Two electrons in a triple well, in one dimension

Two electrons (ħ = m = 1) move in the continuum on the whole line, in the potential v(x) = −5 exp(−(x + 2)²/0.5625) − 5 exp(−x²/0.5625) − 4.5 exp(−(x − 2)²/0.5625). They have the softened Coulomb repulsion w(r) = 2/√(r² + 1). E is the lowest singlet, and E′ the lowest triplet.

Bounds, including those on v, orbital energies and Onsager's cost, are rounded outwards (lower ones down, upper ones up). Gaps and the percentage recovered come from the printed numbers.

Cutting the line at ±6 with Neumann conditions can only lower E, and v ≥ −0.001 outside. With one or two electrons out there, their repulsion dropped and the rest bounded as below, the energy is at least −3.471 − 0.001 = −3.472 or −2 × 0.001 = −0.002. So a lower bound for |x| < 6 holds on the whole line, up to −3.472.

Inside the cuts, orbitals 1 to 5 have energies of at least −3.471, −3.183, −2.827, −1.009, −0.374. Dropping w gives E ≥ −2 × 3.471 = −6.942.

Onsager: w is positive definite, so the two electrons with countercharges 0.7, 0.7 and 0.5 at −2, 0 and 2 have energy ≥ 0, self-terms included. In place of their repulsion, v gains 0.7w(|x + 2|) + 0.7w(|x|) + 0.5w(|x − 2|), at a cost of ½(2 + 0.7² + 0.7² + 0.5²)w(0) + 0.84w(2) + 0.35w(4) ≤ 4.152. The new levels inside the cuts give E ≥ −2 × 1.190 − 4.152 = −6.532, recovering 39% of w's effect (about 1.05).

A preliminary trial state gives E ≤ −5.89. Bazley's inequality w ≥ P[P(w + c)⁻¹P]⁻¹P − c holds for any projection P and shift c > 0. If P keeps the orbital products with energy under the cutoff −5.89 + c, all others stay at or above −5.89, and a finite matrix gives the bound. For the orbitals (1,1) alone, ⟨w⟩ ≈ 1.367 would become 1/0.30297 − 2 ≈ 1.301 at c = 2. The cutoff −3.89 keeps eight singlets and gives −5.891. The final trial state's main configurations in the first eight orbitals have these uncertified weights.
orbitals | energy | in that matrix's lowest state | in the final trial state
(1,1) | −2 × 3.471 = −6.942 | 0.5672 | 0.5661
(2,2) | −2 × 3.183 = −6.366 | 0.2255 | 0.2255
(1,3) | −3.471 − 2.827 = −6.298 | 0.1736 | 0.1739
(2,3) | −3.183 − 2.827 = −6.010 | 0.0286 | 0.0287
(1,2) | −3.471 − 3.183 = −6.654 | 0.0036 | 0.0036
(1,4) | −3.471 − 1.009 = −4.480 | 0.0013 | 0.0013
(1,5) | −3.471 − 0.374 = −3.845 | left out | 0.0005
all others | – | 0.0002 | 0.0004

Rayleigh–Ritz with walls at ±6 gives upper bounds, and gaps are relative to w's effect, 1.05.
c | cutoff | Neumann states | lower | upper | gap | time
2 | −3.89 | 8 | −5.8907 | −5.8881 | 0.25% | 40 ms
5 | −0.89 | 32 | −5.890334 | −5.890242 | 0.0088% | 40 ms
10 | 4.11 | 96 | −5.8903143 | −5.8903084 | 0.00056% | 60 ms
So −5.8903143 ≤ E ≤ −5.8903084. The trial state has ⟨w⟩ ≈ 0.775 and largest natural occupations 1.485, 0.506, 0.008, under 0.001, with 0.922, 0.604 and 0.474 electrons nearest to x = −2, 0 and 2.

The same method encloses the other state.
state | bound without w (inside the cuts) | main orbitals and weight | lower | upper | minus E
lowest triplet | −6.654 | (1,2), 78% | −5.8556975 | −5.8556946 | [0.0346109, 0.0346197]

Other repulsions give:
w | E | E′ − E
0.2/√(r² + 1) | [−6.80699, −6.80698] | [0.24224, 0.24227]
0.5/√(r² + 1) | [−6.61955, −6.61953] | [0.18442, 0.18445]
1/√(r² + 1) | [−6.34046, −6.34045] | [0.11258, 0.11260]
3/√(r² + 1) | [−5.54780, −5.54779] | [0.00884, 0.00887]